A lower bound worked in full for ClAlF with F–Al–Cl at 150°, (3e, 3o)

The model geometry is Cs, with these bond lengths in Å: Al–F 1.66; Al–Cl 2.11. Angle: Cl–Al–F 119°. From there the angle F–Al–Cl is set to 150°. H is the Coulomb Hamiltonian of 3 electrons in the 3 natural orbitals of a ²A′ CASSCF/cc-pVDZ solution, with 18 inner orbitals (15 a′, 3 a″) kept full.

Orbitals (Cs labels; main atomic weights; outer means beyond the valence shells):
1 (a″): F 2pπ
2 (a′): on Al; Al 3s 61%, Al 3p 25%
3 (a″): outer F p

With E_pq = Σ_σ a†_pσ a_qσ, and leaving out the constant energy of the nuclei and inner orbitals, H = Σ h_pq E_pq + ½ Σ (pq|rs)(E_pq E_rs − δ_qr E_ps). The integrals below, rounded to whole millihartrees (mEh), define this finite model, whose lower bounds say nothing about the continuum. Those not related to them by permutation symmetry are zero.
h₁₁ = −1711, h₂₂ = −827, h₃₃ = −395, h₁₃ = 257
(11|11) = 825, (22|22) = 372, (33|33) = 605, (11|22) = 256, (11|33) = 682, (22|33) = 261
(12|12) = 4, (13|13) = 183, (23|23) = 11
(11|13) = −245, (12|23) = 3, (13|22) = −5, (13|33) = −185

Enclose its lowest doublet energy E by a trial state and a certificate short enough to check.

Energy bounds are rounded outwards (lower ones down, upper ones up), and floors on eigenvalues are rounded down. Gaps come from the printed energies.

The determinant Φ with occupations |210⟩ has E₀ = 2h₁₁ + h₂₂ + (11|11) + 2(11|22) − (12|12) = −2916. These orthogonal functions have its spin:
E₃₁²Φ/2, with coupling to Φ (13|13) = 183, lies −2h₁₁ + 2h₃₃ − (11|11) + (33|33) − 2(11|22) + 2(22|33) + (12|12) − (23|23) = 2415 above it
On Φ and these, H − E₀ has the lower triangle [0; 183, 2415]. The coefficients 1, −0.08 give E ≤ −2916 − 13.824/1.0064 ≤ −2929.73. Full CI, which is numerically exact, gives E ≤ −2929.804, so the correlation energy E₀ − E is 13.804 mEh.

On 3 electrons, H is a sum over pairs of K = (h + h′)/2 + v, where h and h′ act on the pair's two electrons and v is their repulsion. A doublet has on average 1.5 singlet and 1.5 triplet pairs. Each costs at least K's lowest eigenvalue for its spin (the D condition). The normalized pair 11 has 2×(−1711)/2 + 825 = −886.0, and 12 has (−1711 − 827)/2 + 256 ± 4. Here are K's blocks, as rounded lower triangles, each with a floor on its eigenvalues that was proved by exact elimination.
Singlet 11, 13, 22, 33: [−886.0; −164.8, −188.0; 4.0, 4.2, −455.0; 183.0, −79.9, 11.0, 210.0] ≥ −945.8
Singlet 12, 23: [−1009.0; 126.5, −339.0] ≥ −1032.1
Triplet 12, 23: [−1017.0; −120.5, −361.0] ≥ −1038.5
Triplet 13: −554.0
So E ≥ −1.5×1032.1 − 1.5×1038.5 = −3105.9, a gap of 1276% of the correlation energy.

Holes give the Q condition. The full shell has the Fock elements F₁₁ = −1711 + 825 + 2×256 − 4 + 2×682 − 183 = 803, F₂₂ = −827 + 372 + 2×256 − 4 + 2×261 − 11 = 564, F₃₃ = −395 + 605 + 2×682 − 183 + 2×261 − 11 = 1902 and F₁₃ = −186, and the energy tr(h + F) = 336. Its 3 holes have −F for h and the same repulsion, and form 1.5 singlet and 1.5 triplet pairs.
Singlet 11, 13, 22, 33: [22.0; −215.0, −487.5; 4.0, 4.2, −192.0; 183.0, −130.1, 11.0, −1297.0] ≥ −1334.4
Singlet 12, 23: [−423.5; 91.0, −961.0] ≥ −976.0
Triplet 12, 23: [−431.5; −85.0, −983.0] ≥ −995.9
Triplet 13: −853.5
So E ≥ 336 − 1.5×1334.4 − 1.5×995.9 ≥ −3159.5, a gap of 1664%.

Subtracting squares first does better. Let γ_pq = ⟨E_pq⟩ and Γ_pq,rs = Σ_στ ⟨a†_pσ a†_qτ a_sτ a_rσ⟩ = Γ_qp,sr = Γ_rs,pq in a real state, so that ⟨H⟩ = Σ h_pq γ_pq + ½ Σ (pr|qs) Γ_pq,rs. ‖B‖² is ⟨B†B⟩ summed over any spin components, and σ_pq = a†_p σ a_q with Pauli's matrices.
s₁ = ‖E₂₂ + 0.95E₁₃ + 0.07E₃₁ − 1‖² = 1 + 0.0049γ₁₁ − γ₂₂ + 0.9025γ₃₃ − 2.04γ₁₃ + 0.9074Γ₁₃,₃₁ + Γ₂₂,₂₂ + 0.133Γ₁₁,₃₃ + 2.04Γ₁₂,₃₂
s₂ = ‖σ₁₃ − 0.08σ₃₁‖² = 0.0192γ₁₁ + 3γ₃₃ − 2.0128Γ₁₃,₁₃ − 1.0064Γ₁₃,₃₁ + 0.48Γ₁₁,₃₃
s₃ = ‖σ₃₃‖² = 3γ₃₃ − 3Γ₃₃,₃₃

In ⟨H⟩ − 237.7s₁ − 264.7s₂ − 86.4s₃, these coefficients change:
constant: −237.7
γ₁₁: −1711 − 0.0049×237.7 − 0.0192×264.7 ≈ −1717.25
γ₂₂: −827 + 237.7 = −589.3
γ₃₃: −395 − 0.9025×237.7 − 3×264.7 − 3×86.4 ≈ −1662.82
γ₁₃: 514 + 2.04×237.7 ≈ 998.91
Γ₁₃,₁₃: 682 + 2.0128×264.7 ≈ 1214.79
Γ₁₃,₃₁: 183 − 0.9074×237.7 + 1.0064×264.7 ≈ 233.71
Γ₂₂,₂₂: 186 − 237.7 = −51.7
Γ₃₃,₃₃: 302.5 + 3×86.4 = 561.7
Γ₁₁,₃₃: 183 − 0.133×237.7 − 0.48×264.7 ≈ 24.33
Γ₁₂,₃₂: −10 − 2.04×237.7 ≈ −494.91
Sharing each, unrounded, among its equal moments gives new integrals, and a new K.
Singlet 11, 13, 22, 33: [−892.25; 6.68, −241.54; 4.00, 4.24, −692.70; 24.33, 91.54, 11.00, −539.42] ≥ −893.98
Singlet 12, 23: [−893.27; 5.27, −854.06] ≥ −893.98
Triplet 12, 23: [−901.27; 0.73, −876.06] ≥ −901.30
Triplet 13: at least −708.96
So E ≥ −237.7 − 1.5×893.98 − 1.5×901.30 = −2930.62, a gap of 5.9%, and with the short trial state −2930.62 ≤ E ≤ −2929.73.

What each square buys, with the weights optimized afresh each time:
square | E ≥ with those up to it | E ≥ with all but it
s₁ | −2949.2 | −3105.8
s₂ | −2935.5 | −2938.0
s₃ | −2930.6 | −2935.5

A semidefinite program over all squares of aa, a†a† and a†a (DQG) certifies −2929.831 (a gap of 0.20%, in 0.02 s). Adding T1 and T2′, the sums of two squares of cubic operators whose three-electron terms cancel, gives −2929.805 (exact but for rounding).